The critical coupling of a sech-type well

A particle in three dimensions has H = p² − λv, with ħ = 1, v = t²(1 − t²) and t = tanh r. Enclose the coupling λ₁ above which it has a negative level.

Bounds are rounded outwards (lower ones down, upper ones up), and β is rounded up. Gaps and percentages come from the rounded numbers as printed.

The lowest state is an s wave. Let f = rψ, which vanishes at r = 0 and is bounded at zero energy. Let G invert f ↦ −f″; here −(tⁿ)″ = n(1 − t²)((n + 1)tⁿ − (n − 1)tⁿ⁻²). Then 1/λ₁ is the top eigenvalue of the positive Birman–Schwinger operator K = Gv. The trace of K is ∫rv dr = 1/6 + (1/3) ln 2, so λ₁ ≥ 1/(1/6 + (1/3) ln 2) > 2.514358.

For f > 0 and g = Kf, −g″ = vf, so Barta's inequality and the Rayleigh quotient of g give inf f/g ≤ λ₁ ≤ ∫vfg/∫vg². Integrals use dr = dt/(1 − t²).

With f = t, vf = t³ − t⁵ and g = (1/12)h, where h = 3t + t³.
  (3 + t²)(f/g − 3) = 3 − 3t² = 3(1 − t²) ≥ 0
  ∫vfh = 3/5 + 1/7 = 26/35
  ∫vh² = 9/5 + 6/7 + 1/9 = 872/315
So λ₁ ≥ 3 and λ₁ ≤ 12·(26/35)/(872/315) = 351/109 < 3.220184.

With f = 3t + t³, vf = 3t³ − 2t⁵ − t⁷ and g = (1/180)h, where h = 165t + 55t³ + 6t⁵.
  (165 + 55t² + 6t⁴)(f/g − 360/113) = 1620/113 + 540t²/113 − 2160t⁴/113 = (1 − t²)(1620/113 + 2160t²/113) ≥ 0
  ∫vfh = 99 + 330/7 + 73/9 + 6/11 = 107276/693
  ∫vh² = 5445 + 18150/7 + 5005/9 + 60 + 36/13 = 7089868/819
So λ₁ ≥ 360/113 > 3.185840 and λ₁ ≤ 180·(107276/693)/(7089868/819) < 3.218753.

By the trace, K's other eigenvalues are at most 1/6 + (1/3) ln 2 − 19497137/62756460 ≤ 0.088 = β. This f has ∫vf² = 9/5 + 6/7 + 1/9 = 872/315, and Temple's inequality for K gives λ₁ ≥ (∫vfg − β∫vf²)/(∫vg² − β∫vfg) = (26819/31185 − 0.088·(872/315))/(1772467/6633900 − 0.088·(26819/31185)) > 3.218689.

So 3.218689 ≤ λ₁ ≤ 3.218753, a gap of 0.0020% of λ₁ itself. Numerically (uncertified) λ₁ ≈ 3.2187293. On the same scale the lower bounds 2.514358, 3.000000, 3.185840 and 3.218689 miss it by 22%, 6.8%, 1.0% and 0.0013%, and the upper bounds 3.220184 and 3.218753 by 0.045% and 0.00074%.